When does a star of 1 + 2 + 10 relativistic bosons with masses 1, 3 and 4 collapse?

In the 3D continuum, H = Σ √(pᵢ² + mᵢ²) − GΣ mᵢmⱼ/rᵢⱼ, with ħ = c = 1. The bosons are 1 of mass 1 (A), 2 of mass 3 (B) and 10 of mass 4 (C). Bound G*, the coupling beyond which H has no lower bound.

Final and intermediate bounds are rounded outwards (lower ones down, upper ones up), with each t rounded up. Gaps come from the printed bounds.

1. Sharing out the pairs. By Kato's inequality, √(p² + m²) ≥ |p| ≥ 2/(πr) about any point. Split each pair's attraction between its two ends, and call a particle's total its load. Then H ≥ 0 if G times every load is at most 2/π. In units of G, the strengths total 9 for BB, 720 for CC, 6 for AB, 40 for AC and 240 for BC.
Split evenly, each A carries (0.5·6 + 0.5·40) = 23, B carries (9 + 0.5·6 + 0.5·240)/2 = 66 and C carries (720 + 0.5·40 + 0.5·240)/10 = 86. So G* ≥ 2/(π·86) ≥ 0.00740.
If A takes all of AB, A takes all of AC and B takes 0.64 of BC, each A carries (6 + 40) = 46, B carries (9 + 0.64·240)/2 = 81.3 and C carries (720 + 0.36·240)/10 = 80.64. So G* ≥ 2/(π·81.3) ≥ 0.00783.

2. A collapsing state. √(p² + m²) ≤ |p| + m, and e^(−ar) has ⟨|p|⟩ = 8a/(3π). Clouds from e^(−ar) and e^(−br) have ⟨1/r₁₂⟩ = ab(a² + 3ab + b²)/(a + b)³, which is 5a/8 at a = b. Put A in a state so wide that only its rest mass counts, B in e^(−3λr) and C in e^(−4λr). The kinetic energy is at most the rest mass plus 368λ/(3π). The attraction is Gλ times 9·5·3/8 + 720·5·4/8 + 240·3·4·(3² + 3·3·4 + 4²)/7³ ≥ 2329.0. If that wins, ⟨H⟩ → −∞ as λ grows, so G* ≤ 368/(3π·2329.0) ≤ 0.01677.

Result: 0.00783 ≤ G* ≤ 0.01677. Relative to the upper bound, 0.01677, the gaps are 55.9% (even split) and 53.3% (tuned split).

Below collapse, use √(p² + m²) ≥ t|p| + m√(1 − t²) with t ≥ πG·load/2, so that t|p| cancels each load. From above, ⟨√(p² + m²)⟩ ≤ √(⟨p²⟩ + m²). At G = 0.005, t = 0.362, 0.639, 0.634 puts the lowest energy above √(1 − 0.362²) + 6·√(1 − 0.639²) + 40·√(1 − 0.634²) ≥ 36.48. Step 2's state at λ = 0.26 puts it below 1 + 2·√(0.78² + 3²) + 10·√(1.04² + 4²) − 0.005·0.26·2329.0 ≤ 45.51, against the rest mass 47.

Second case. The bosons are 1 of mass 1 (A), 2 of mass 4 (B) and 10 of mass 10 (C).

1. Sharing out the pairs. In units of G, the strengths total 16 for BB, 4500 for CC, 8 for AB, 100 for AC and 800 for BC.
Split evenly, each A carries (0.5·8 + 0.5·100) = 54, B carries (16 + 0.5·8 + 0.5·800)/2 = 210 and C carries (4500 + 0.5·100 + 0.5·800)/10 = 495. So G* ≥ 2/(π·495) ≥ 0.001286.
If A takes none of AB, A takes all of AC and B takes all of BC, each A carries 100, B carries (16 + 8 + 800)/2 = 412 and C carries (4500)/10 = 450. So G* ≥ 2/(π·450) ≥ 0.001414.

2. A collapsing state. Put A in a state so wide that only its rest mass counts, B in e^(−λr) and C in e^(−3λr). The kinetic energy is at most the rest mass plus 256λ/(3π). The attraction is Gλ times 16·5·1/8 + 4500·5·3/8 + 800·3·(1² + 3·3 + 3²)/4³ = 9160. If that wins, ⟨H⟩ → −∞ as λ grows, so G* ≤ 256/(3π·9160) ≤ 0.002966.

Result: 0.001414 ≤ G* ≤ 0.002966. Relative to the upper bound, 0.002966, the gaps are 56.6% (even split) and 52.3% (tuned split).

At G = 0.001, t = 0.158, 0.648, 0.707 puts the lowest energy above √(1 − 0.158²) + 8·√(1 − 0.648²) + 100·√(1 − 0.707²) ≥ 77.80. Step 2's state at λ = 1 puts it below 1 + 2·√(1² + 4²) + 10·√(3² + 10²) − 0.001·9160 ≤ 104.49, against the rest mass 109.

Third case. The bosons are 1 of mass 2 (A), 2 of mass 3 (B) and 10 of mass 4 (C).

1. Sharing out the pairs. In units of G, the strengths total 9 for BB, 720 for CC, 12 for AB, 80 for AC and 240 for BC.
Split evenly, each A carries (0.5·12 + 0.5·80) = 46, B carries (9 + 0.5·12 + 0.5·240)/2 = 67.5 and C carries (720 + 0.5·80 + 0.5·240)/10 = 88. So G* ≥ 2/(π·88) ≥ 0.00723.
If A takes 0.13 of AB, A takes all of AC and B takes 0.6 of BC, each A carries (0.13·12 + 80) = 81.56, B carries (9 + 0.87·12 + 0.6·240)/2 = 81.72 and C carries (720 + 0.4·240)/10 = 81.6. So G* ≥ 2/(π·81.72) ≥ 0.00779.

2. A collapsing state. Put A in e^(−2λr), B in e^(−3λr) and C in e^(−4λr). The kinetic energy is at most the rest mass plus 384λ/(3π). The attraction is Gλ times 9·5·3/8 + 720·5·4/8 + 12·2·3·(2² + 3·2·3 + 3²)/5³ + 80·2·4·(2² + 3·2·4 + 4²)/6³ + 240·3·4·(3² + 3·3·4 + 4²)/7³ ≥ 2477.2. If that wins, ⟨H⟩ → −∞ as λ grows, so G* ≤ 384/(3π·2477.2) ≤ 0.01645.

Result: 0.00779 ≤ G* ≤ 0.01645. Relative to the upper bound, 0.01645, the gaps are 56.0% (even split) and 52.6% (tuned split).

At G = 0.005, t = 0.641, 0.642, 0.641 puts the lowest energy above 2·√(1 − 0.641²) + 6·√(1 − 0.642²) + 40·√(1 − 0.641²) ≥ 36.83. Step 2's state at λ = 0.27 puts it below √(0.54² + 2²) + 2·√(0.81² + 3²) + 10·√(1.08² + 4²) − 0.005·0.27·2477.2 ≤ 46.38, against the rest mass 48.